Lower bounds from spin-reflection positivity for a C₁₁H₁₁ radical with one square in the Pariser–Parr–Pople model

The molecule is C₁₁H₁₁, with the SMILES [CH2]C(=C)C=CC(=C)C1=CC=C1. Its 11 carbons, numbered in that order, have one π orbital each, and the 11 bonds are 1–2–3, 4–5–6–7, 8–9–10–11, 2–4, 6–8 and 8–11. The Hamiltonian is H = −t Σ hᵢⱼ + U Σ nᵢ↑nᵢ↓ + Σ Vᵢⱼ(nᵢ − 1)(nⱼ − 1), where hᵢⱼ = Σσ (c†ᵢσ cⱼσ + h.c.) hops along a bond. Here t = 2.4 eV and U = 11.26 eV. The geometry is idealized as flat, with bonds of 1.4 Å, regular rings, radial bonds from the rings and 120° angles in the chains; 1–2–4–5, 2–4–5–6, 4–5–6–8 and 5–6–8–9 are trans. The last sum has each pair of atoms once. At r Å apart, Vᵢⱼ is Ohno's form U/√(1 + (Ur/14.4)²) rounded to 0.01 eV, which at the shortest distances gives 7.59 eV at 1.40 Å, 6.11 eV at 1.98 Å and 5.25 eV at 2.425 Å.

E(M) is the lowest energy of this finite lattice model with 11 π electrons and Sᶻ = M, that is, with total spin at least M. We certify these energies and the spin gap.

Bounds are rounded outwards (lower ones down, upper ones up), unless marked ≈. Differences and percentages come from the printed numbers.

Atoms 1, 3, 4, 6, 9 and 11 form one sublattice, against five in the other, and we start from half the difference, M = 1/2. Exchange particles and holes for the down spins, with a sign on one sublattice. A state becomes a 462×462 matrix W, indexed by the occupations a of six up electrons and b of six down holes. H acts as L(W) = TW + WT + D∘W, where T is the spinless hopping, ∘ multiplies entries, and D(a, b) = ½Σᵢⱼ Vᵢⱼ(aᵢ − bᵢ)(aⱼ − bⱼ) with Vᵢᵢ = 11.26 eV. Moving one electron from atom 1 to 2 costs D = 11.26 − 7.59 = 3.67 eV. The matrix V has no eigenvalue below 1.75 eV, so the cross term −a·Vb is minus a Gram matrix.

Replacing a Hermitian W by |W| can't raise that term and changes no other, so some lowest state has W₀ ⪰ 0 (Lieb). If W ≻ 0 and L(W) ⪰ eW, then E(1/2) tr(W₀W) = tr(W₀L(W)) ≥ e tr(W₀W). This matrix form of Barta's bound needs only 462×462 factorizations for 213,444 amplitudes. The Hückel levels are ±5.444, ±4.505, ±3.394, ±1.381 and 0 (three times) eV. W = 1 has L(W) = 2T, so the lowest six give e ≈ 2×(−14.724) = −29.448 eV. The best determinant found gives −20.09831 eV and a converged Lanczos vector −21.22073 eV. Errors below are measured from the latter, as shares of the correlation energy between the two, 1.12242 eV.

The matrix exp(−βT) is a projected spin-density-wave state, and multiplying its entries by exp(−gD), a Jastrow factor, keeps it positive (β and g are in 1/eV). With tr W² = 1 and δ = 10⁻⁷ added to the diagonal, the largest e and the Rayleigh quotient bracket E(1/2) (a dash is below −100):

β | g = 0 | g = 0.02 | g = 0.05 | g = 0.07 | g = 0.1
0.3 | [−32, −19.7] | [−23.8, −19.5] | [−22.8, −19.0] | [−23.1, −18.5] | [−23.5, −17.7]
0.5 | [–, −20.2] | [−69, −20.48] | [−25.0, −20.61] | [−22.07, −20.52] | [−22.6, −20.1]
0.7 | [–, −19.8] | [–, −20.38] | [−36, −20.79] | [−24.2, −20.88] | [−22.6, −20.75]
1.5 | [–, −19.2] | [–, −19.9] | [−59, −20.62] | [−42, −20.87] | [−33, −20.98]
3 | [–, −18.9] | [–, −19.7] | [−75, −20.47] | [−64, −20.76] | [−57, −20.91]
10 | [–, −18.9] | [–, −19.6] | [–, −20.45] | [–, −20.74] | [–, −20.90]

The best lower bound here, at β = 0.5 and g = 0.07, errs by 76%, and the best upper bound, at β = 1.5 and g = 0.1, by 21%. The latter state's own lower bound is worse than that of W = 1. Lanczos vectors grown from W = 1 needn't be positive, so δ is tuned for their lower bounds.

steps | least eigenvalue of W | δ | E(1/2) ≥ | error | E(1/2) ≤ | error
4 | −0.02 | 0.03 | −23.84 | 233% | −18.243 | 265%
8 | −0.008 | 0.03 | −22.36 | 102% | −20.843 | 34%
12 | −0.004 | 0.03 | −23.68 | 219% | −21.130 | 8.1%
16 | −9×10⁻⁴ | 0.01 | −23.83 | 232% | −21.163 | 5.1%
24 | −0.001 | 0.01 | −23.08 | 166% | −21.2108 | 0.88%
32 | −2×10⁻⁴ | 0.001 | −21.75 | 47% | −21.22043 | 0.027%
48 | −3×10⁻⁵ | 3×10⁻⁴ | −21.33 | 9.7% | −21.22071 | 0.0018%

After 140 Lanczos steps, W's eigenvalues begin 0.678, 0.619, 0.148, 0.145 and 0.131, and three of the 462 are below 10⁻⁷. With δ = 10⁻⁹ it proves −21.22074 ≤ E(1/2) ≤ −21.22073 eV, in 3.9 s. Other sectors go the same way.

M | size of W | free electrons | E(M) ≥ | E(M) ≤ | E(M) − E(M − 1)
1/2 | 462 | −29.448 | −21.2208 | −21.2207 | –
3/2 | 330 | −29.448 | −20.9112 | −20.9111 | [0.3095, 0.3097]
5/2 | 165 | −26.686 | −19.0479 | −19.0478 | [1.8632, 1.8634]
7/2 | 55 | −19.898 | −13.9334 | −13.9333 | [5.1144, 5.1146]
9/2 | 11 | −10.888 | −7.6004 | −7.6003 | [6.3329, 6.3331]
11/2 | 1 | 0.000 | 0.0000 | 0.0000 | [7.6003, 7.6004]

So the ground state is a doublet, and the lowest state of higher spin is 0.3095 to 0.3097 eV above it, against 0.000 eV for free electrons.